Ground state of 30 particles with the inverse-cube repulsion 1/r³ in a 2D harmonic trap

30 identical classical particles move in 2 dimensions, each with the energy U = ρ²/2 at distance ρ from the centre. Each of the 435 pairs adds v = 1/r³, with r the straight-line distance. Enclose the lowest energy E₀ over all configurations.

Bounds are rounded outwards (lower ones down, upper ones up). Gaps come from the printed bounds, and shares of the gap are rounded so that they add up.

The tangent in r² at r = 2.46 gives v ≥ 0.16793 − 0.016651r² (rounded outwards). As Σ_pairs r² ≤ 30 Σρ², each particle is left with U − 0.49953ρ² ≥ 0, and E₀ ≥ 73.0. A regular 30-gon at ρ = 3.31 has the distances 0.692, 1.376, 2.046, 2.693, 3.31, 3.891, 4.43, 4.92, 5.356, 5.733, 6.048, 6.296, 6.475, 6.584, 6.62. Unrounded, they give v = 3.02, 0.384, 0.117, 0.0512, 0.0276, 0.0170, 0.0115, 0.00840, 0.00651, 0.00531, 0.00452, 0.00401, 0.00368, 0.00350, 0.00345, with U = 5.4781, so E₀ ≤ 275.

The best of 600 numerical descents (one mirror line), with its particles grouped by ρ, and with distances and energies from the unrounded positions:
particles | ρ | azimuths φ (°) | nearest r | ΣU | Σv within
5 | 0.78 to 0.91 | 49 119 193 264 336 | 1.003 | 1.825 | 6.110
10 | 1.72 to 2 | 12 48 84 120 156 192 228 264 300 336 | 1.09 to 1.16 | 17.232 | 8.032
15 | 2.87 to 3.18 | 0 25 48 72 97 120 144 169 192 216 241 264 288 313 336 | 1.18 to 1.24 | 66.511 | 9.451
Pairs between rows add 13.236 (1 with 2), 3.491 (1 with 3), 16.725 (2 with 3). The total, verified and rounded up, gives E₀ ≤ 142.62.

Let K(x, x′) = Σ_m K_m(ρ, ρ′) cos m(φ − φ′). If each K_m is a positive semidefinite form in a few functions of ρ, then Σ_ij K, with i = j included, is a sum of squares. Subtracting it and sharing the one-body terms among the pairs gives E₀ ≥ 435 min [v − 2K(x, x′) + W(x) + W(x′)] with W = [U − K(x, x)]/29. With functions adapted to the trial configuration above, a semidefinite program picks K at sampled positions, and the minimum is then bounded rigorously on small cells, and far out by the growth of U. Its dual, the relaxed optimum, is a pair distribution that no configuration need have. The table gives its (uncertified) particle count and mean ρ in zones cut midway between the rows above. Gaps are relative to 30a|v′(a)| = 56.2, with a = 1.17 the median nearest distance.
functions for m = 0, 1, … | relaxed optimum | lower bound | gap | seconds
4 2 2 1 1 1 | 6.31 at 0.63, 19.47 at 1.96, 4.22 at 3.03 | 106.4 | 64% | 4.8
5 3 3 2 2 2 1 1 | 8.69 at 1.01, 6.43 at 1.85, 14.88 at 2.7 | 124.1 | 33% | 6.4
7 5 5 4 3 3 3 2 2 1 1 1 | 4.89 at 0.86, 12.68 at 1.86, 12.43 at 2.95 | 137.46 | 9.2% | 9.1
9 7 7 6 6 5 5 4 4 3 3 3 2 2 2 1 1 1 | 6.37 at 0.92, 10.02 at 1.98, 13.61 at 3.02 | 141.55 | 1.9% | 20
11 9 9 8 8 8 7 7 6 6 5 5 4 4 4 3 3 3 2 2 2 1 1 1 | 5.78 at 0.89, 10.42 at 1.94, 13.8 at 3.01 | 141.89 | 1.3% | 40

A harmonic costs nothing on a thin ring where its own sum vanishes. On the trial's largest row, the unrounded angles give Σ_ij cos m(φ − φ′) = 3×10⁻⁷, 0.001, 5×10⁻⁶, 1×10⁻⁶, 0.05, 2×10⁻⁹, 6×10⁻⁵, 1×10⁻⁵, 4×10⁻⁸, 0.18, 2×10⁻⁵, 2×10⁻⁶, 0.04, 6×10⁻⁵ for m = 1 to 14. Of the best kernel's gap of 0.73 (with shares from unrounded values), 18% is the trial's Σ_ij K, led by m = 0 (15%). Passing from sampled positions to whole cells loses 47%, and the rest is pairs above the minimum.

The number n of particles with ρ < 2.4375 is 15 in the trial and 16.2 in the best kernel's relaxed optimum. Once n is fixed, pairs with two, one or no particles there can have separate minima. For n = 15 a new kernel gives 105 × 0.324479 + 225 × 0.326791 + 105 × 0.328019 ≥ 142.04. One more kernel is made for n = 0 to 14 together and one for n = 16 to 30 together (137 s in all), and each n takes the best bound from any kernel, the earlier ones included:
n | E, at least
0 to 9 | 142.68
10 | 142.57
11 | 142.46
12 | 142.34
13 | 142.23
14 | 142.11
15 | 142.04
16 | 142.01
17 | 142.00
18 | 141.99
19 | 141.98
20 | 141.97
21 | 141.96
22 | 141.95
23 | 141.94
24 to 25 | 141.93
26 | 141.92
27 | 141.91
28 | 141.90
29 to 30 | 141.89
Bounds above 142.62 rule out all but n = 10 to 30 for a ground state. In all, 141.89 ≤ E₀ ≤ 142.62, a gap of 1.3% against the tangent's 124%.